Ground-state bootstrap of three coupled Kerr oscillators with one-photon driving

Bosonic modes a, b and c have, with no cut-off on the number of quanta,
  H = a†²a² − (a† + a) + b†²b² − (b† + b) + c†²c² − (c† + c) − 0.5(a†b† + ab) − 0.5(b†c† + bc).
Bound its lowest eigenvalue E₀ on both sides.

Bounds, including derived ones, are rounded outwards (lower ones down, upper ones up). Widths and growth factors come from the printed numbers, and keep two significant digits.

Means are taken in a ground state, averaged over (a, c) → (c, a) and complex conjugation, so they are real. The equations of motion are
  [a, H] = 2a†a² − 0.5b† − 1
  [b, H] = 2b†b² − 0.5a† − 0.5c† − 1
  [c, H] = 2c†c² − 0.5b† − 1
Stationarity, ⟨[O, H]⟩ = 0, gives
  O = a: 2⟨a†a²⟩ − 0.5⟨b⟩ − 1 = 0
  O = b: 2⟨b†b²⟩ − 0.5⟨a⟩ − 0.5⟨c⟩ − 1 = 0
  O = a²: 4⟨a†a³⟩ + 2⟨a²⟩ − ⟨b†a⟩ − 2⟨a⟩ = 0
  O = a†b: −2⟨a†b†a²⟩ + 2⟨b†²ab⟩ − 0.5⟨a²⟩ − 0.5⟨ac⟩ + 0.5⟨b²⟩ − ⟨a⟩ + ⟨b⟩ = 0
  O = ab: 2⟨a†a²b⟩ + 2⟨b†ab²⟩ − 0.5⟨a†a⟩ − 0.5⟨c†a⟩ − 0.5⟨b†b⟩ − ⟨a⟩ − ⟨b⟩ − 0.5 = 0
No operator lowers the ground energy, so ⟨O†[H, O]⟩ ≥ 0:
  O = a: −2⟨a†²a²⟩ + 0.5⟨ab⟩ + ⟨a⟩ ≥ 0
  O = a†: 2⟨a†²a²⟩ + 4⟨a†a⟩ − 0.5⟨ab⟩ − ⟨a⟩ ≥ 0
  O = b: −2⟨b†²b²⟩ + 0.5⟨ab⟩ + 0.5⟨bc⟩ + ⟨b⟩ ≥ 0
  O = b†: 2⟨b†²b²⟩ − 0.5⟨ab⟩ + 4⟨b†b⟩ − 0.5⟨bc⟩ − ⟨b⟩ ≥ 0
  O = a†a: 0.5⟨ab⟩ + ⟨a⟩ ≥ 0
  O = a†b: 2⟨a†²b†a²b⟩ − 2⟨a†b†²ab²⟩ + 0.5⟨a†a²b⟩ + 4⟨a†b†ab⟩ + 0.5⟨a†abc⟩ − 0.5⟨b†ab²⟩ − 2⟨b†²b²⟩ + ⟨a†ab⟩ − ⟨b†ab⟩ + ⟨ab⟩ + 0.5⟨bc⟩ + ⟨b⟩ ≥ 0

By themselves, squares O†O with O above degree 2 add nothing, since their leading terms can't cancel. They count in the rows that impose both ⟨O†O⟩ ≥ 0 and ⟨O†[H, O]⟩ ≥ 0. The table has the least and greatest ⟨H⟩ that the constraints allow, for all O up to a degree, from exactly checked semidefinite duals. The width between them is relative to 0.910, the best upper bound's gain over the best coherent state, whose energy is about −5.090.

constraints | free moments | lower | upper | width | seconds
squares only | 64 | −6.0026 | none | — | 0.1
both, degree 2 | 110 | −6.0026 | −5.497 | 0.56 | 0.6
both, degree 3 | 410 | −6.0003024 | −6.000210 | 1.0×10⁻⁴ | 34

A trial state with 18 oscillator states a mode gives E₀ ≤ −6.0002934. With constraints left out at degree 3, each bound's distance from the opposite end of the best interval, [−6.0003024, −6.0002934], grows by the factor in brackets:

restriction | lower | upper
O above degree 2 only annihilates | −6.0022 (×210) | −5.952 (×520)
O above degree 2 has at most one creation operator | −6.00088 (×65) | −5.9943 (×65)
no O above degree 2 mixes modes | −6.00072 (×47) | −5.9930 (×79)
⟨O†[H, O]⟩ ≥ 0 only to degree 2, stationarity kept | −6.000374 (×9.0) | −5.9959 (×48)
⟨O†O⟩ only to degree 2 | −6.0021 (×200) | −5.981 (×210)

With ⟨H⟩ at most the trial state's energy, the constraints bound other means, beside uncertified values.

mean of | certified at degree 3 | an optimum with squares only
a†a | [1.04069, 1.04072] | 1.04
b†b | [1.19154, 1.19158] | 1.19
a†²a² | [0.59023, 0.59027] | 0.59
a† + a | [1.90664, 1.90667] | 1.91
a†² + a² | [1.25611, 1.25615] | 1.25
a†b + b†a | [1.83320, 1.83325] | 1.83
a†b† + ab | [2.18531, 2.18537] | 2.19
a†b†ab | [1.35212, 1.35217] | 1.35

The best coherent state, rounded to a = 0.9, b = 1 and c = 0.9, gives E₀ ≤ −5.087. The ratio ⟨a†²a²⟩/⟨a†a⟩² is in [0.5449, 0.5451], so the number distribution is narrower than Poisson's. The variance of a + a† is in [0.7020, 0.7024], below the vacuum's 1. The covariance of a†a and b†b is positive, in [0.11201, 0.11215].